Ranking 4 shapes of H₆⁵⁺

Shape I: Sites 1–6 are fixed at (0,0,2), (0,1,1), (0,2,0), (1,0,1), (1,1,2) and (2,2,2), in units of 1.8/√2.
Shape II: Sites 1–6 are fixed at (0,0,1), (1,0,0), (1,1,1), (2,0,1), (3,0,0) and (3,1,1), in units of 1.8/√2.
Shape III: Sites 1–6 are fixed at (0,1,0), (1,1,1), (1,3,1), (2,0,1), (2,2,1) and (3,2,2), in units of 1.8/√2.
Shape IV: Sites 1–6 are fixed at (0,0,0), (0,0,2), (0,1,1), (0,2,2), (1,1,2) and (2,2,2), in units of 1.8/√2.
Each site holds a proton. An electron in ℝ³ has H = −½Δ − Σ Zᵢ/rᵢ in atomic units, Zᵢ being the 6 charges and rᵢ its distances to them. How do I, II, III and IV rank by the ground energy E, and by E + U with the nuclear repulsion U?

Bounds are rounded outwards (lower ones down, upper ones up). Differences and the percentage come from the printed bounds.

First, each one's point group, its repulsion, and the upper bound from an atomic orbital exp(−Zᵢrᵢ) on the best site:
I (Cs): U = 8/1.8 + 4/√9.72 + 3/3.6 is in [6.560778, 6.560779]. Site 2 feels the potential 4/1.8 + 1/3.12 ≈ 2.54, and gives E ≤ −2.87.
II (Cs): U = 8/1.8 + 3/√6.48 + 2/√9.72 + 2/√16.2 is in [6.761360, 6.761361]. Site 4 feels the potential 4/1.8 + 1/2.55 ≈ 2.61, and gives E ≤ −2.93.
III (Ci): U = 5/1.8 + 2/√6.48 + 6/√9.72 + 1/√16.2 + 1/√22.68 is in [5.946385, 5.946386]. Site 2 feels the potential 3/1.8 + 1/2.55 + 1/3.12 ≈ 2.38, and gives E ≤ −2.74.
IV (C₂): U = 7/1.8 + 3/√6.48 + 2/√9.72 + 2/3.6 + 1/√19.44 is in [6.491260, 6.491261]. Site 3 feels the potential 4/1.8 + 1/3.12 ≈ 2.54, and gives E ≤ −2.87.

By Lieb's monotonicity theorem, E can't fall if none of the 15 distances shrinks. No matching of equal nuclei does that for any two of I, II, III and IV.

Write E = −k²/2. Relative to −½Δ + k²/2, each k/rᵢ has the eigenvalue 1/n on the nth shell of Sturmians (hydrogen orbitals with exponent k) about its site. Raising these to 1/(N+1) past shell N can only strengthen the attraction, and dropping them only weaken it, so finite matrices enclose E (Birman–Schwinger). The table has these enclosures, and how many of the 6 pairs they order.
N | I | II | III | IV | by E | by E+U | time
2 | [−3.94, −2.15] | [−3.91, −2.14] | [−3.80, −1.85] | [−3.90, −2.09] | 0 | 0 | 0.1 s
4 | [−3.34, −3.04] | [−3.32, −3.09] | [−3.06, −2.77] | [−3.29, −3.02] | 1 | 3 | 0.1 s
6 | [−3.288, −3.248] | [−3.284, −3.248] | [−3.016, −2.972] | [−3.250, −3.211] | 3 | 5 | 0.3 s
8 | [−3.281, −3.265] | [−3.278, −3.262] | [−3.007, −2.989] | [−3.242, −3.226] | 5 | 6 | 0.8 s
10 | [−3.2781, −3.2698] | [−3.2748, −3.2671] | [−3.0039, −2.9946] | [−3.2394, −3.2310] | 5 | 6 | 3.6 s

N = 10 leaves open I/II in E. The ground state is invariant under its point group, and the same shells give a floor ρ under the second invariant level. So an invariant Gaussian trial function with variance σ² has Temple's E ≥ ⟨H⟩ − σ²/(ρ − ⟨H⟩).
I: 390 functions (19 s) give E ≤ ⟨H⟩ ≤ −3.2750330 and σ² ≤ 4.02×10⁻⁵; with ρ = −2.47, E(I) ≥ −3.2750330 − 4.02×10⁻⁵/0.805033 ≥ −3.275083.
II: 390 functions (18 s) give E ≤ ⟨H⟩ ≤ −3.2720082 and σ² ≤ 4.48×10⁻⁵; with ρ = −2.74, E(II) ≥ −3.2720082 − 4.48×10⁻⁵/0.5320082 ≥ −3.272093.

With the best bounds above, the differences in E are II − I in [0.00294, 0.00308], IV − II in [0.0326, 0.0411] and III − IV in [0.227, 0.245]. So I < II < IV < III. The widest enclosure is 3.4% of the least difference between I and III, 0.271133. Despite a smaller U, I binds the electron better than II. The single orbitals wrongly put II below I. The differences in E + U are IV − III in [0.300, 0.318], I − IV in [0.0254, 0.0339] and II − I in [0.20352, 0.20366]. So III < IV < I < II.